A particle in a polyiamond of 16 triangles

▲A ▼B ▲C ▼D ▲E ··
▼F ▲G ▼H ▲I ▼J ··
▲K ▼L ▲M ▼N ▲O ▼P

These equilateral triangles of side 1 are joined along their common edges. Bound the lowest eigenvalue λ₁ of the continuum −∇² with hard walls. How much must be known about the higher levels?

Bounds are rounded outwards (lower ones down, upper ones up), and the tabulated levels μ are rounded down and Ritz values up. Gaps come from the printed bounds.

The area is 4√3, so Faber–Krahn gives λ₁ ≥ 2.622. Along the three lattice directions, chord lengths ℓ are at most (3, 3, 3) in C, G, H, I, L, M and N; (3, 3, 2) in A, B, D, E, F and J; (3, 3, 1) in K and O. Each chord costs at least π²/ℓ², |∇ψ|² is 2/3 of the three squared derivatives' sum, and no triangle, listed or not, has a smaller Σ1/ℓ² than the first, so λ₁ ≥ (2π²/3)(1/9 + 1/9 + 1/9) ≥ 2.193.

Crouzeix–Raviart functions are linear on each triangle and match only at edge midpoints. Their lowest level μ obeys μu = 16u − 4s, where s sums u over the other edges of an edge's two triangles. By Collatz–Wielandt, the largest s/u for any positive u on the 18 inner edges bounds μ from below:

edge | u | s | s/u ≤
AB | 18 | 20 + 39 = 59 | 3.278
AF | 20 | 18 + 48 = 66 | 3.300
BC | 39 | 18 + 39 + 71 = 128 | 3.283
CD | 39 | 39 + 71 + 19 = 129 | 3.308
CH | 71 | 39 + 39 + 78 + 79 = 235 | 3.310
DE | 19 | 39 + 21 = 60 | 3.158
EJ | 21 | 19 + 49 = 68 | 3.239
FG | 48 | 20 + 78 + 60 = 158 | 3.292
GH | 78 | 71 + 48 + 60 + 79 = 258 | 3.308
GL | 60 | 48 + 78 + 31 + 41 = 198 | 3.300
HI | 79 | 71 + 78 + 49 + 62 = 260 | 3.292
IJ | 49 | 21 + 79 + 62 = 162 | 3.307
IN | 62 | 79 + 49 + 42 + 35 = 205 | 3.307
KL | 31 | 60 + 41 = 101 | 3.259
LM | 41 | 60 + 31 + 42 = 133 | 3.244
MN | 42 | 62 + 41 + 35 = 138 | 3.286
NO | 35 | 62 + 42 + 11 = 115 | 3.286
OP | 11 | 35 | 3.182

So μ ≥ 16 − 4×235/71 = 196/71, from CH. Liu's bound 1/λ₁ ≤ 1/μ + (0.1893h)² allows for what such functions miss on triangles of side h. With h = 1 it gives λ₁ ≥ 2.512. From above, take a continuous piecewise linear ψ with these values on the lattice with h = 1/2, where dots lie on the wall:

     ·   ·   ·   ·   ·
   ·   6   9   9   6   ·
 ·   6  13  16  13   6   ·
   ·  10  17  17  10   ·
     ·  11  15  11   ·   ·   ·
   ·   4   8   8   4   1   ·
 ·   ·   ·   ·   ·   ·   ·

With Σψ² = 2306 and Σψψ′ = 5576 over neighbouring pairs, λ₁ ≤ 32(6918 − 5576)/(6918 + 5576) ≤ 3.438. On finer meshes, the same two methods give:

h | edges | μ | lower | upper | gap/upper | time
1/2 | 84 | 3.0506 | 2.969 | 3.434 | 14% | 6 ms
1/4 | 360 | 3.1349 | 3.113 | 3.261 | 4.5% | 10 ms
1/8 | 1488 | 3.16565 | 3.160 | 3.210 | 1.6% | 30 ms
1/16 | 6048 | 3.1769 | 3.175 | 3.193 | 0.56% | 0.2 s (also bounding λ₂ to λ₅)

The finest mesh also proves λ₂ ≥ ρ = 7.47. For a normalized trial state u of energy Λ < ρ and a field σ with div σ = −Λu, let η² = ∫|σ − ∇u|². Lehmann–Goerisch gives 1/λ₁ ≤ 1/Λ + ρη²/(Λ²(ρ − Λ)).

degree | triangles | η² | lower | upper Λ | gap/upper | time
2 | 64 | 0.028 | 3.156 | 3.2051 | 1.5% | 10 ms
4 | 64 | 0.0064 | 3.177 | 3.189 | 0.38% | 20 ms
2 | 120, graded | 0.00524 | 3.1798 | 3.1890 | 0.29% | 20 ms
4 | 176, graded | 3.15×10⁻⁵ | 3.184101 | 3.1841562 | 0.0017% | 40 ms

Keep degree 4 without grading, whose lowest Ritz values are 3.1882, 7.504, 8.121 and 12.46. With n states, ρ must bound level n + 1 and exceed the n-th of these.

n | source of ρ | ρ | λ₁ ≥ | gap/3.1882
1 | two equal discs (Krahn–Szegő) | 5.24 | 3.171 | 0.54%
1 | h = 1/2 | 6.65 | 3.175 | 0.41%
1 | h = 1/4 | 7.24 | 3.176 | 0.38%
1 | h = 1/16 | 7.47 | 3.177 | 0.35%
2 | h = 1/16 | 8.08 | 3.177 | 0.35%
4 | h = 1/16 | 14.6 | 3.1799 | 0.26%